A biaxial molecular magnet of spin 9/2 in a field along its easy axis: bounds from sums of squares

A giant spin has the anisotropy D S_z² + E′(S_x² − S_y²), with D = 1 and E′ = −0.3, so that x is its easy axis and z its hard one. The Zeeman field is (8, 0, 0). On the 10 states of S = 9/2, with [S_x, S_y] = iS_z,
H = −0.3 S_x² + 0.3 S_y² + S_z² − 8 S_x.
Bound the lowest eigenvalue E.

Bounds are rounded outwards (lower ones down, upper ones up). Gaps and percentages come from the printed numbers, unless stated otherwise.

A coherent state along the unit vector n has ⟨S_x²⟩ = 18 n_x² + 2.25, so ⟨H⟩ = −5.4 n_x² + 5.4 n_y² + 18 n_z² − 36 n_x + 2.25. At n = (1, 0, 0), E ≤ −39.150. At the unrounded minimum the curvatures of ⟨H⟩/S are 12.80 and 18.40, so harmonic fluctuations would lower its −39.1500 by (√18.40 − √12.80)²/4, to −39.2767 (uncertified). With m the projection on the unrounded best n, the states m = 7/2 and 5/2 lie 15.6 and 29.3 above m = 9/2, and |⟨9/2|H|5/2⟩| ≈ 2.10. Mixing m ≥ 5/2 gives E ≤ −39.2997 and m ≥ 1/2 gives E ≤ −39.3012.

Berezin–Lieb. H is an integral over coherent-state projectors, which resolve the identity, of a function found by S_x → 5.5 n_x and S_x² → 5.5·6 n_x² − 2.75. So E is at least that function's minimum on the sphere. The function is −9.9 n_x² + 9.9 n_y² + 33 n_z² − 44 n_x − 2.75. Adding 32.01 (n² − 1) and completing squares, E ≥ −2.75 − 32.01 − 22²/22.11 ≥ −56.651.

Real squares. Adding 1.1 times the Casimir S_x² + S_y² + S_z² = 24.75 gives H + 27.225 = 0.8 S_x² + 1.4 S_y² + 2.1 S_z² − 8 S_x. Completing each square, E ≥ −27.225 − 4²/0.8 ≥ −47.225. Equality would need the sharp values S_x = 5, S_y = 0 and S_z = 0, against ΔS_y ΔS_z ≥ |⟨S_x⟩|/2 = 2.5.

Complex squares are positive too, and bring in the commutators:
A = 0.7102 S_x − 3.1886, A†A = 0.50438404 S_x² − 4.52908744 S_x + 10.16716996,
B = 2.0102 S_z − 1.6228 iS_y, B†B = 2.63347984 S_y² + 4.04090404 S_z² − 3.26215256 S_x.
With 1.0102 times the Casimir,
H + 25.00245 = 0.7102 S_x² + 1.3102 S_y² + 2.0102 S_z² − 8 S_x = A†A/0.7102 + B†B/2.0102 + r S_y² − 3.1886²/0.7102,
where r = 1.3102 − 1.6228²/2.0102 ≈ 0.00014 > 0. So E ≥ −25.00245 − 3.1886²/0.7102 ≥ −39.319.

Diagonalization gives E ≤ −39.301297, which is about 0.151 below the best coherent state's −39.1500. Gaps are shares of that 0.151. The ground state's unrounded moments give ⟨A†A/0.7102⟩ ≈ 0.015, ⟨B†B/2.0102⟩ ≈ 0.0017 and ⟨r S_y²⟩ ≈ 0.00038. The harmonic estimate is too high by 16%. The best sums of squares of polynomials of degree d in the spin give these bounds, beside the (uncertified) moments of their dual solutions. Each row has its own certificate, which isn't printed, so d = 1 can beat the rounded squares above.
d | operators | E ≥ | gap | ⟨S_x²⟩ | ⟨S_y²⟩ | ⟨S_z²⟩ | ⟨S_x⟩ | time
1 | 4 | −39.317982 | 11% | 20.16 | 2.78 | 1.81 | 4.49 | 20 ms
2 | 9 | −39.301298 | 0.00066% | 20.18 | 2.72 | 1.85 | 4.49 | 60 ms
exact | – | −39.301298 | – | 20.18 | 2.72 | 1.85 | 4.49 | –

For other spins, with the linear terms multiplied by S/4.5, the energy, that scale and each method's gap are below. The row S = 9/2 uses the figures above, and the others unrounded ones.
S | E ≤ | scale | Berezin–Lieb | real squares | d = 1 | d = 2
2 | −7.078 | 0.0673 | 12248% | 5101% | 25% | 0.033%
9/2 | −39.301 | 0.151 | 11490% | 5247% | 11% | 0.00066%
9 | −162.752 | 0.303 | 11154% | 5301% | 5.5% | ≤0.01%
18 | −662.105 | 0.605 | 10997% | 5334% | 2.8% | ≤0.01%